Casimir bounds for a Heisenberg magnet in a field on a graph of six sites and seven bonds

Site i has spin sᵢ and spin vector Sᵢ (ħ = 1). Enclose the lowest eigenvalue E₀ of
  (a) H = S₁·S₂ + 4S₁·S₃ + 4S₂·S₄ + S₃·S₅ + S₃·S₆ + S₄·S₅ + S₄·S₆ − 6Σᵢ Sᵢᶻ, with spin 3/2 on sites 1 and 2; 1/2 on sites 3, 4, 5 and 6
  (b) H = S₁·S₂ + S₁·S₃ + S₂·S₄ + S₃·S₅ + S₃·S₆ + 4S₄·S₅ + 4S₄·S₆ − 5Σᵢ Sᵢᶻ, with all spins 1/2

Bounds are rounded outwards (lower ones down, upper ones up). Percentages come from the rounded numbers as printed.

(a) Giving each term its own lowest eigenvalue, E₀ ≥ −187/4. Larger blocks can do better, and the addition of angular momenta solves some of them.

If the spins of two groups of sites add up to p ≥ q, the scalar product of their spin vectors is at least −q(p + 1). Two groups of sites whose spins add up to p and q have, at total spin S, a scalar product of at least [S(S+1) − p(p+1) − q(q+1)]/2. When a block's field μ equals one of its allowed values of S, S(S+1)/2 − μS is least there. Allowing single bonds to take shares of the field, write H as the sum of the left sides in
  4(−S₅ᶻ) ≥ −2
  4(−S₆ᶻ) ≥ −2
  S₁·S₂ − 2(S₁ + S₂)ᶻ ≥ (6 − 2·(15/4))/2 − 4 = −19/4
  2S₁·S₃ ≥ −2·(1/2)·(5/2) = −5/2
  2[S₁·S₃ − 2(S₁ + S₃)ᶻ] ≥ 2[(6 − 15/4 − 3/4)/2 − 4] = −13/2
  2S₂·S₄ ≥ −5/2
  2[S₂·S₄ − 2(S₂ + S₄)ᶻ] ≥ −13/2
  S₃·S₅ − (S₃ + S₅)ᶻ ≥ (2 − 2·(3/4))/2 − 1 = −3/4
  S₃·S₆ − (S₃ + S₆)ᶻ ≥ −3/4
  S₄·S₅ − (S₄ + S₅)ᶻ ≥ −3/4
  S₄·S₆ − (S₄ + S₆)ᶻ ≥ −3/4
The shared terms add up: −4 − 1 − 1 = −6 for S₅ᶻ, S₆ᶻ; −1·2 − 2·2 = −6 for S₁ᶻ, S₂ᶻ; 2 + 2 = 4 for S₁·S₃, S₂·S₄; −2·2 − 1 − 1 = −6 for S₃ᶻ, S₄ᶻ. So E₀ ≥ −119/4 = −29.75.

Allowing stars (a site with some of its neighbours), write H as the sum of the left sides in
  3(−S₅ᶻ) ≥ −3/2
  3(−S₆ᶻ) ≥ −3/2
  (1/7)[S₁·S₂ − 3(S₁ + S₂)ᶻ] ≥ (1/7)[(12 − 2·(15/4))/2 − 9] = −27/28
  (13/7)S₁·S₃ ≥ −(13/7)·(1/2)·(5/2) = −65/28
  (12/7)[S₁·S₃ − 2(S₁ + S₃)ᶻ] ≥ (12/7)[(6 − 15/4 − 3/4)/2 − 4] = −39/7
  (13/7)S₂·S₄ ≥ −65/28
  (12/7)[S₂·S₄ − 2(S₂ + S₄)ᶻ] ≥ −39/7
  (3/7)[S₁·(S₂ + S₃) − (5/2)(S₁ + S₂ + S₃)ᶻ] ≥ (3/7)[(35/4 − 15/4 − 6)/2 − 25/4] = −81/28
  (3/7)[S₂·(S₁ + S₄) − (5/2)(S₁ + S₂ + S₄)ᶻ] ≥ −81/28
  S₃·(S₅ + S₆) − (3/2)(S₃ + S₅ + S₆)ᶻ ≥ (15/4 − 3/4 − 2)/2 − 9/4 = −7/4
  S₄·(S₅ + S₆) − (3/2)(S₄ + S₅ + S₆)ᶻ ≥ −7/4
Here −3 − 1·(3/2) − 1·(3/2) = −6 for S₅ᶻ, S₆ᶻ; 1/7 + 3/7 + 3/7 = 1 for S₁·S₂; −(1/7)·3 − (12/7)·2 − (3/7)·(5/2) − (3/7)·(5/2) = −6 for S₁ᶻ, S₂ᶻ; 13/7 + 12/7 + 3/7 = 4 for S₁·S₃, S₂·S₄; −(12/7)·2 − (3/7)·(5/2) − 1·(3/2) = −6 for S₃ᶻ, S₄ᶻ. So E₀ ≥ −813/28 ≥ −29.0358. Allowing bipartite blocks (two groups with every bond between them) gains nothing.

For an upper bound, take the state with
  S₁ and S₃ coupled to spin 1 up, with scalar product −5/4 and ⟨S₁ᶻ⟩ = 5/4, ⟨S₃ᶻ⟩ = −1/4
  S₂ and S₄ coupled to spin 1 up, with scalar product −5/4 and ⟨S₂ᶻ⟩ = 5/4, ⟨S₄ᶻ⟩ = −1/4
  S₅ᶻ = S₆ᶻ = 1/2
The moments follow from a rule: if spins p and q are coupled to total spin S with Sᶻ = S, the first has the mean z component [S(S+1) + p(p+1) − q(q+1)]/(2S + 2). A bond between separate factors of the state gives ⟨Sᵢᶻ⟩⟨Sⱼᶻ⟩. This gives ⟨H⟩ = (5/4)·(5/4) + 4·(−5/4) + 4·(−5/4) + (−1/4)·(1/2) + (−1/4)·(1/2) + (−1/4)·(1/2) + (−1/4)·(1/2) − 6·3 = −431/16 = −26.9375.

Hence −29.0358 ≤ E₀ ≤ −26.9375, a gap of 7.8% of the trial energy's depth below the spectrum's mean (at 0). Numerically (uncertified) E₀ ≈ −27.1804, so the lower bound has 88% of the slack.

(b) Term by term, E₀ ≥ −99/4.

Allowing single bonds to take shares of the field, write H as the sum of the left sides in
  3(−S₁ᶻ) ≥ −3/2
  3(−S₂ᶻ) ≥ −3/2
  2(−S₃ᶻ) ≥ −1
  4(−S₅ᶻ) ≥ −2
  S₁·S₂ − (S₁ + S₂)ᶻ ≥ −3/4
  S₁·S₃ − (S₁ + S₃)ᶻ ≥ −3/4
  S₂·S₄ − (S₂ + S₄)ᶻ ≥ −3/4
  S₃·S₅ − (S₃ + S₅)ᶻ ≥ −3/4
  S₃·S₆ − (S₃ + S₆)ᶻ ≥ −3/4
  4S₄·S₅ ≥ −4·(1/2)·(3/2) = −3
  4[S₄·S₆ − (S₄ + S₆)ᶻ] ≥ 4[(2 − 2·(3/4))/2 − 1] = −3
Here −3 − 1 − 1 = −5 for S₁ᶻ, S₂ᶻ; −2 − 1 − 1 − 1 = −5 for S₃ᶻ; −4 − 1 = −5 for S₅ᶻ; −1 − 4 = −5 for S₄ᶻ, S₆ᶻ. So E₀ ≥ −63/4 = −15.75.

Allowing stars, write H as the sum of the left sides in
  (7/2)(−S₁ᶻ) ≥ −7/4
  2(−S₂ᶻ) ≥ −1
  (3/2)(−S₃ᶻ) ≥ −3/4
  S₃·S₅ − (S₃ + S₅)ᶻ ≥ −3/4
  S₃·S₆ − (S₃ + S₆)ᶻ ≥ −3/4
  (1/4)[S₄·S₅ − (S₄ + S₅)ᶻ] ≥ (1/4)[(2 − 2·(3/4))/2 − 1] = −3/16
  (1/4)[S₄·S₆ − (S₄ + S₆)ᶻ] ≥ −3/16
  S₁·(S₂ + S₃) − (3/2)(S₁ + S₂ + S₃)ᶻ ≥ −7/4
  (1/2)[S₄·(S₂ + S₅) − (3/2)(S₂ + S₄ + S₅)ᶻ] ≥ (1/2)[(15/4 − 3/4 − 2)/2 − 9/4] = −7/8
  (1/2)[S₄·(S₂ + S₆) − (3/2)(S₂ + S₄ + S₆)ᶻ] ≥ −7/8
  (5/4)S₄·(S₅ + S₆) ≥ −(5/4)·(1/2)·2 = −5/4
  2[S₄·(S₅ + S₆) − (3/2)(S₄ + S₅ + S₆)ᶻ] ≥ 2[(15/4 − 3/4 − 2)/2 − 9/4] = −7/2
Here −7/2 − 1·(3/2) = −5 for S₁ᶻ; −2 − 1·(3/2) − (1/2)·(3/2) − (1/2)·(3/2) = −5 for S₂ᶻ; −3/2 − 1 − 1 − 1·(3/2) = −5 for S₃ᶻ; −1 − 1/4 − (1/2)·(3/2) − 2·(3/2) = −5 for S₅ᶻ, S₆ᶻ; 1/4 + 1/2 + 5/4 + 2 = 4 for S₄·S₅, S₄·S₆; −1/4 − 1/4 − (1/2)·(3/2) − (1/2)·(3/2) − 2·(3/2) = −5 for S₄ᶻ; 1/2 + 1/2 = 1 for S₂·S₄. So E₀ ≥ −109/8 = −13.625. Allowing bipartite blocks gains nothing.

For an upper bound, take the state with
  S₅ + S₆ (spin 1) and S₄ coupled to spin 1/2 up, with scalar product −1 and ⟨S₄ᶻ⟩ = −1/6, ⟨S₅ᶻ⟩ = ⟨S₆ᶻ⟩ = 1/3
  S₁ᶻ = S₂ᶻ = S₃ᶻ = 1/2
In a group of sites at its largest spin p, Sᵢ acts as sᵢ/p times the group's spin, and an inner bond gives sᵢsⱼ. This gives ⟨H⟩ = (1/2)·(1/2) + (1/2)·(1/2) + (1/2)·(−1/6) + (1/2)·(1/3) + (1/2)·(1/3) + 4·(−1/2) + 4·(−1/2) − 5·2 = −53/4 = −13.25.

Hence −13.625 ≤ E₀ ≤ −13.25, a gap of 2.8% of the trial energy's depth below the spectrum's mean (at 0). Numerically E₀ ≈ −13.3130, so the lower bound has 83% of the slack.